Bose–Hubbard model on the zigzag chain at fixed chemical potential: moment bootstrap

Each site of the infinite zigzag chain (short bonds join i to i + 1, and long bonds i to i + 2) holds any number of bosons, n = b†b. A site has 2 short bonds and 2 long bonds.
H = −Σ_short (b_i†b_j + h.c.) − ¼ Σ_long (b_i†b_j + h.c.) + (3/2) Σ n_i(n_i − 1) − (5/2) Σ n_i.
Bound e, the lowest energy per site over all particle numbers.

Bounds and proved ranges are rounded outwards (lower ends down, upper ends up). Gaps come from the rounded bounds.

For a first lower bound, dropping (b_i − b_j)†(b_i − b_j) ≥ 0 from every bond leaves (3/2)n(n − 1) − 5n on each site. For n = 0, 1, 2, … this convex function starts 0, −5, −7, −6, −2, so e ≥ −7.

Trial states give the upper bounds −5.2419 from a mean-field product with ⟨n⟩ = 1.96 and |⟨b⟩| = 1.32; −5.3295 from a product of clusters of 4 sites; −5.3779, −5.4032, −5.4055 and −5.4057 from matrix-product states of bond dimension 2, 4, 8 and 12.

The bootstrap works with the moments of a large periodic lattice's ground state, which stays a ground state when averaged over the space group, complex conjugation and the global phase. Let 1 be a neighbour of site 0 across a short bond and 2 be a neighbour across a long bond, and average over the choices. Then
e = −(5/2)⟨n⟩ + (3/2)⟨b†²b²⟩ − 2⟨b₀†b₁⟩ − ½⟨b₀†b₂⟩.
Minimizing this under constraints that the ground state obeys gives a lower bound. For any operators O, the matrix ⟨O†O′⟩ is positive (positivity), and ⟨[H, O]⟩ = 0 (stationarity). As no O can lower the energy, the matrix G(O, O′) = ½⟨O†[H, O′] + O′†[H, O]⟩ is positive too (stability). For example,
G(b, b) = (5/2)⟨n⟩ − 3⟨b†²b²⟩ + 2⟨b₀†b₁⟩ + ½⟨b₀†b₂⟩
G(b†, b†) = −5/2 + (7/2)⟨n⟩ + 3⟨b†²b²⟩ − 2⟨b₀†b₁⟩ − ½⟨b₀†b₂⟩
G(n, n) = 2⟨b₀†b₁⟩ + ½⟨b₀†b₂⟩
G(b², b²) = 2⟨b†²b²⟩ − 6⟨b†³b³⟩ + 4⟨b₀†²b₀b₁⟩ + ⟨b₀†²b₀b₂⟩
G(b†b², b†b²) = −½⟨b†²b²⟩ − (13/2)⟨b†³b³⟩ − 3⟨b†⁴b⁴⟩ + 4⟨b₀†²b₀b₁⟩ + ⟨b₀†²b₀b₂⟩ + 2⟨b₀†³b₀²b₁⟩ + ½⟨b₀†³b₀²b₂⟩
G(b†², b†²) = −4 + 28⟨n⟩ + 34⟨b†²b²⟩ + 6⟨b†³b³⟩ − 8⟨b₀†b₁⟩ − 2⟨b₀†b₂⟩ − 4⟨b₀†²b₀b₁⟩ − ⟨b₀†²b₀b₂⟩
G(b, b†b²) = −½⟨b†²b²⟩ − 3⟨b†³b³⟩ + 2⟨b₀†²b₀b₁⟩ + ½⟨b₀†²b₀b₂⟩

The first rung is positivity for the operators 1, b₀², b₀³, and b, b† and n on site 0 and its 4 neighbours. Later rungs add stationarity and stability, which grow with the moments in use, and these groups of operators with their adjoints (not counting any that the first rung has):
hops (8 operators): b_i†b_j, n_j on bonds at site 0
far (48 operators): b within seven steps
two-step (20 operators): b_i†b_k for two-step paths that contain site 0, other than the hops
cubics (42 operators): b_i, n_i b_i, n_i b_j, b_i†b_j² on the hops' bonds
pairs (17 operators): b_i², b_i b_j there
quartics (25 operators): b_i†²b_i², b_i†²b_i b_j, n_i n_j there
integers: ⟨O†(n₀ − m)(n₀ − m − 1)O′⟩ is positive, for m = 0…3 and O of degree 2 or less
Each dual certificate is checked in interval arithmetic. Its residual is controlled by a priori bounds ⟨b†ᵏbᵏ⟩ ≤ 2.7, 4.5, 6.2, 8.1, … for k = 1, 2, …, which follow from G(bᵏ, bᵏ) ≥ 0.

Each row keeps the earlier constraints. Where there was a choice, the first column shows the gap that each candidate would leave, and the best was taken. Gaps to −5.4057 are relative to the size of the best trial state's hopping energy, which is 4.47.
gap if added | added | moments | largest matrix | e ≥ | gap | seconds (other candidates excluded)
– | first rung | 11 | 6 | −7.0417 | 37% | 0.02
– | stationarity and stability | 17 | 6 | −7.0417 | 37% | 0.02
hops 5.5%, far 37%, two-step 6.1%, cubics 7.7%, pairs 37%, quartics 26%, integers 36% | hops | 84 | 14 | −5.6501 | 5.5% | 0.04
far 5.5%, two-step 4.1%, cubics 3.3%, pairs 3.7%, quartics 2.7%, integers 5.5% | quartics | 221 | 39 | −5.5261 | 2.7% | 0.09
far 2.7%, two-step 1.7%, cubics 2.4%, pairs 2.7%, integers 2.6% | two-step | 407 | 59 | −5.4830 | 1.7% | 0.5
far 1.7%, cubics 1.4%, pairs 1.7%, integers 1.7% | cubics | 589 | 59 | −5.4689 | 1.4% | 0.8
far 0.79%, pairs 1.4%, integers 1.4% | far | 1170 | 59 | −5.4412 | 0.79% | 5
pairs 0.79%, integers 0.79% | integers | 1191 | 59 | −5.4411 | 0.79% | 7
– | pairs | 1191 | 59 | −5.4411 | 0.79% | 4
The last rung has 175 stationarity equations. Its gap is 3.3%* without quartics, 2.5% without stability, 1.6% without cubics, 1.4% without far, 1.2% without two-step, 1.1% without hops, 0.87% without stationarity and still 0.79% without integers or without pairs. An asterisk means that the solver stalled short of the optimum, and the entry is the best that was certified with those constraints or some of them.

Some optimal moments of the first and last rungs follow. They are uncertified, and quantities at an optimum use their unrounded values. Extremizing a moment on the last rung, with the energy held below the best trial state's, proves a range for it. A dash marks a first-rung moment that isn't in e, or a range that wasn't calculated.
moment | first rung | last rung | proved range
⟨n⟩ | 2.17 | 1.98 | 1.90 to 2.07
⟨b†²b²⟩ | 2.53 | 2.66 | 2.41 to 2.93
⟨b₀†b₁⟩ | 2.17 | 1.80 | 1.72 to 1.88
⟨b₀†b₂⟩ | 2.167 | 1.728 | –
⟨n₀n₁⟩ | – | 3.737 | –
⟨b†³b³⟩ | – | 2.187 | –
At the last optimum, G(b, b†b²)² ≤ G(b, b) G(b†b², b†b²) reads 0.656² ≤ 1.46 × 3.14. The bounds leave open whether the density is exactly 2. In all, −5.4411 ≤ e ≤ −5.4057. Fitted to the last rung's moments, the operator A ≈ b₀ + 0.46n₀b₀ − 0.7 Σ_short b_j + 0.14 Σ_long b_j + 0.042n₀ Σ_short b_j − 0.0026n₀ Σ_long b_j − 0.27 Σ_short n_j b_j + 0.034 Σ_long n_j b_j has ⟨A†A⟩ = 0.0025 before rounding, against 2.0 for its first term alone, so its square is a nearly tight constraint.

With stationarity, stability, hops, quartics and two-step added, at other chemical potentials:
coefficient of Σ n | e ≥ | trial state's e | ⟨n⟩
−1 | −2.886 | −2.822 | 1.26 to 1.59
−7/4 | −4.087 | −4.015 | 1.52 to 1.85
−13/4 | −7.075 | −6.989 | 2.05 to 2.37
−4 | −8.859 | −8.767 | 2.31 to 2.63